A one-dimensional cluster A₃B₂ with contact forces

The real line holds three bosons A of mass 1 and two bosons B of mass 9. H = Σpᵢ²/2mᵢ + Σgᵢⱼδ(xᵢ − xⱼ) over ten pairs (ħ = 1), where g(AA) = 1, g(AB) = −2 and g(BB) = 0. Is A₃B₂ stable, and where is the bottom E of its spectrum?

Decimal bounds, including those on the margin of stability, are rounded outwards (lower ones down, upper ones up). Percentages come from the printed bounds.

A pair of reduced mass μ has the cusp exp(−κ|x|), with κ = −μg: κ(AA) = −1 × 1/2 = −1/2, κ(AB) = 2 × 9/10 = 9/5 and κ(BB) = 0 × 9/2 = 0. So AB is bound at −½ × 9/5 × 2 = −9/5.

Hall–Post: the internal kinetic energy is the sum of the pairs' relative ones with weights (mᵢ + mⱼ)/21, and each weight divides that pair's energy. Dropping the AA repulsion leaves E ≥ −6 × (9/5)/(10/21) = −567/25 = −22.6800.

Barta: E is at least the least Hψ/ψ of any positive ψ. The product ψ of the ten cusps cancels every δ, and decays in each gap at the rate a = Σκ of the pairs spanning it. With vᵢ = −∂ᵢ ln ψ/mᵢ, the six orderings up to reflection have
ordering | a | v | Hψ/ψ = −Σ½mv² | probability, rounded to sum to 1
AAABB | 13/5, 31/5, 54/5, 27/5 | −13/5, −18/5, −23/5, 3/5, 3/5 | −169/50 − 162/25 − 529/50 − 81/50 − 81/50 = −592/25 | 0.0608
AABAB | 13/5, 31/5, 22/5, 27/5 | −13/5, −18/5, 1/5, −1, 3/5 | −169/50 − 162/25 − 9/50 − 1/2 − 81/50 = −304/25 | 0.1494
AABBA | 13/5, 31/5, 22/5, 13/5 | −13/5, −18/5, 1/5, 1/5, 13/5 | −169/50 − 162/25 − 9/50 − 9/50 − 169/50 = −68/5 | 0.3102
ABAAB | 13/5, 22/5, 22/5, 27/5 | −13/5, −1/5, 0, −1, 3/5 | −169/50 − 9/50 − 1/2 − 81/50 = −142/25 | 0.2104
ABABA | 13/5, 22/5, 22/5, 13/5 | −13/5, −1/5, 0, 1/5, 13/5 | −169/50 − 9/50 − 9/50 − 169/50 = −178/25 | 0.2185
BAAAB | 27/5, 22/5, 22/5, 27/5 | −3/5, 1, 0, −1, 3/5 | −81/50 − 1/2 − 1/2 − 81/50 = −106/25 | 0.0507
The least value, in AAABB, proves E ≥ −592/25 = −23.6800. The probabilities go as 1/Πa, halved for ABABA and BAAAB with no separate mirror image, and averaging with their unrounded values gives E ≤ −10.4412.

The v need not be a gradient. Squaring ∂ᵢ + mᵢvᵢ proves E ≥ −max Σ½mv² whenever the separation speeds of two neighbours, before and after their exchange, add up to at least −2g: −2 for AA, 4 for AB and 0 for BB. The optimum rounds to this, with v reversed and negated in mirror images.
ordering | v | Σ½mv²
AAABB | −1.52, −2.52, −3.52, 0.42, 0.42 | 12.1132
AABAB | −2.17, −3.17, −0.33, −0.27, 0.96 | 12.0526
AABBA | −2.23, −3.23, 0.14, 0.14, 2.91 | 12.11335
ABAAB | −2.67, −0.78, 0.38, −0.62, 1.1 | 12.01165
ABABA | −2.91, −0.63, 0, 0.63, 2.91 | 12.0402
BAAAB | −1.11, 1, 0, −1, 1.11 | 12.0889
In AABBA, for instance, AA has 2 × (−1) = −2, AB has 3.37 + 0.63 = 4 with ABABA, BB has 2 × 0 = 0 and BA has 2.77 + 1.23 = 4 with AABAB. Hence E ≥ −12.11335.

For an upper bound, let the rate in a gap depend freely on the two groups that it separates: a = 2.6 for A–A₂B₂, 7.1 for B–A₃B, 5.8 for A₂–AB₂, 6.4 for AB–A₂B and 9.5 for B₂–A₃.
ordering | probability, rounded to sum to 1 | v | Σ½mv² | contacts Σga
AAABB | 0.1003 | −2.6, −3.2, −3.7, 4/15, 71/90 | 18.47 | 2.6 + 5.8 − 19 = −10.6
AABAB | 0.1490 | −2.6, −3.2, −1/15, −0.7, 71/90 | 11.57 | 2.6 − 11.6 − 12.8 − 14.2 = −36
AABBA | 0.4067 | −2.6, −3.2, −1/15, 19/45, 2.6 | 12.70 | 2.6 − 11.6 − 5.2 = −14.2
ABAAB | 0.1350 | −2.6, −19/45, 0, −0.7, 71/90 | 7.228 | −5.2 − 12.8 + 6.4 − 14.2 = −25.8
ABABA | 0.1843 | −2.6, −19/45, 0, 19/45, 2.6 | 8.364 | −5.2 − 12.8 − 12.8 − 5.2 = −36
BAAAB | 0.0247 | −71/90, 0.7, 0, −0.7, 71/90 | 6.091 | −14.2 + 6.4 + 6.4 − 14.2 = −15.6
The unrounded entries give E ≤ −11.2943, and sums of 3, 8 and 24 such functions, with identical particles told apart and then symmetrized, give −11.3616, −11.5110 and −11.5495 (8.6 s).

Against E ≤ −11.5495, relative gaps are 96% for Hall–Post, 105% for Barta and 4.6% for the unrounded v, whose bound is −12.0851 (20 ms). Dropping the AA repulsion lowers that to −16.057. Uncertified, the optimum's multipliers (and the trial state) give probability 0.447 (0.407) to AABBA, 0.142 (0.175) to ABABA and 0.151 (0.163) to AABAB, the trial state's three likeliest orderings, while ⟨δ⟩ is 1.07 (1.13) for AA, 2.28 (2.21) for AB and 2.50 (3.08) for BB.

The same bound on the fragments gives thresholds of at least −9.0451 for A + A₂B₂, at least −5.0144 for A₂ + AB₂, at least −4.6959 for AB + A₂B, at least −3.5313 for B + A₃B and 0 for B₂ + A₃. So A₃B₂ is stable, by at least 2.5044, or about 22% of |E|.